Lower bounds from spin-reflection positivity for a C₁₂H₁₂ hydrocarbon with one hexagon in the Pariser–Parr–Pople model

The molecule is C₁₂H₁₂, with the SMILES C=CC(=C)c1cccc(C=C)c1. Its 12 carbons, numbered in that order, have one π orbital each, and the 12 bonds are 1–2–3–4, 5–6–…–11, 3–5, 5–12 and 9–12. The Hamiltonian is H = −Σ tᵢⱼhᵢⱼ + U Σ nᵢ↑nᵢ↓ + Σ Vᵢⱼ(nᵢ − 1)(nⱼ − 1), where hᵢⱼ = Σσ (c†ᵢσ cⱼσ + h.c.) hops along a bond. The hopping tᵢⱼ is 2.6 eV on 1–2, 3–4 and 10–11, 2.2 eV on 2–3, 3–5 and 9–10, and 2.4 eV on the other bonds, with U = 11.13 eV. The geometry is idealized as flat, with bonds of 1.4 Å, regular rings, radial bonds from the rings and 120° angles in the chains; 1–2–3–5, 2–3–5–12 and 12–9–10–11 are trans. The last sum has each pair of atoms once. At r Å apart, Vᵢⱼ is the Mataga–Nishimoto form U/(1 + Ur/14.4) rounded to 0.01 eV, which at the shortest distances gives 5.35 eV at 1.40 Å, 3.87 eV at 2.425 Å and 3.52 eV at 2.80 Å.

E(M) is the lowest energy of this finite lattice model with 12 π electrons and Sᶻ = M, that is, with total spin at least M. We certify these energies and the spin gap.

Bounds are rounded outwards (lower ones down, upper ones up), unless marked ≈. Differences and percentages come from the printed numbers, and errors marked < are rounded up.

Atoms 1, 3, 6, 8, 10 and 12 form one sublattice, against six in the other, and we start from half the difference, M = 0. Exchange particles and holes for the down spins, with a sign on one sublattice. A state becomes a 924×924 matrix W, indexed by the occupations a of six up electrons and b of six down holes. H acts as L(W) = TW + WT + D∘W, where T is the spinless hopping, ∘ multiplies entries, and D(a, b) = ½Σᵢⱼ Vᵢⱼ(aᵢ − bᵢ)(aⱼ − bⱼ) with Vᵢᵢ = 11.13 eV. Moving one electron from atom 1 to 2 costs D = 11.13 − 5.35 = 5.78 eV. The matrix V has no eigenvalue below 4.48 eV, so the cross term −a·Vb is minus a Gram matrix.

Replacing a Hermitian W by |W| can't raise that term and changes no other, so some lowest state has W₀ ⪰ 0 (Lieb). If W ≻ 0 and L(W) ⪰ eW, then E(0) tr(W₀W) = tr(W₀L(W)) ≥ e tr(W₀W). This matrix form of Barta's bound needs only 924×924 factorizations for 853,776 amplitudes. The Hückel levels are ±5.368, ±4.292, ±3.273, ±2.468, ±1.779 and ±1.467 eV. W = 1 has L(W) = 2T, so the lowest six give e ≈ 2×(−18.647) = −37.294 eV. The best determinant found gives −19.75879 eV and a converged Lanczos vector −22.85482 eV. Errors below are measured from the latter, as shares of the correlation energy between the two, 3.09603 eV.

The matrix exp(−βT) is a projected spin-density-wave state, and multiplying its entries by exp(−gD), a Jastrow factor, keeps it positive (β and g are in 1/eV). With tr W² = 1 and δ = 10⁻⁷ added to the diagonal, the largest e and the Rayleigh quotient bracket E(0) (a dash is below −100):

β | g = 0 | g = 0.02 | g = 0.05 | g = 0.07 | g = 0.1
0.15 | [−27.1, −15.8] | [−27.8, −14.8] | [−28.8, −13.3] | [−29.5, −12.2] | [−30.4, −10.7]
0.3 | [−76, −20.1] | [−30.4, −20.1] | [−24.9, −19.4] | [−25.7, −18.6] | [−26.8, −17.2]
0.4 | [–, −20.7] | [−66, −21.1] | [−24.1, −21.1] | [−24.4, −20.7] | [−25.6, −19.6]
0.7 | [–, −20.1] | [–, −21.3] | [−47, −22.35] | [−29.6, −22.57] | [−27.5, −22.25]
1.5 | [–, −19.3] | [–, −20.6] | [−86, −22.05] | [−66, −22.50] | [−49, −22.51]
3 | [–, −19.2] | [–, −20.6] | [–, −22.01] | [–, −22.47] | [–, −22.50]

The best lower bound here, at β = 0.4 and g = 0.05, errs by 40%, and the best upper bound, at β = 0.7 and g = 0.07, by 9.2%. Lanczos vectors grown from W = 1 needn't be positive, so δ is tuned for their lower bounds.

steps | least eigenvalue of W | δ | E(0) ≥ | error | E(0) ≤ | error
4 | −0.04 | 0.1 | −29.46 | 213% | −17.572 | 171%
8 | −0.02 | 0.1 | −26.31 | 112% | −22.179 | 22%
12 | −0.003 | 0.03 | −28.52 | 183% | −22.837 | 0.58%
16 | −2×10⁻⁴ | 0.003 | −26.84 | 129% | −22.85446 | 0.012%
24 | −5×10⁻⁶ | 3×10⁻⁵ | −23.21 | 11% | −22.85482 | <0.0004%

After 80 Lanczos steps, W's eigenvalues begin 0.849, 0.248, 0.226, 0.196 and 0.181, and 26 of the 924 are below 10⁻⁷. With δ = 10⁻⁹ it proves −22.85484 ≤ E(0) ≤ −22.85482 eV, in 11 s. Other sectors go the same way.

M | size of W | free electrons | E(M) ≥ | E(M) ≤ | E(M) − E(M − 1)
0 | 924 | −37.294 | −22.8549 | −22.8548 | –
1 | 792 | −34.360 | −20.8235 | −20.8234 | [2.0313, 2.0315]
2 | 495 | −30.802 | −18.4509 | −18.4508 | [2.3725, 2.3727]
3 | 220 | −25.866 | −15.3195 | −15.3194 | [3.1313, 3.1315]
4 | 66 | −19.320 | −11.3430 | −11.3429 | [3.9764, 3.9766]
5 | 12 | −10.736 | −6.1200 | −6.1199 | [5.2229, 5.2231]
6 | 1 | 0.000 | 0.0000 | 0.0000 | [6.1199, 6.1200]

So the ground state is a singlet, and the lowest state of higher spin is 2.0313 to 2.0315 eV above it, against 2.934 eV for free electrons.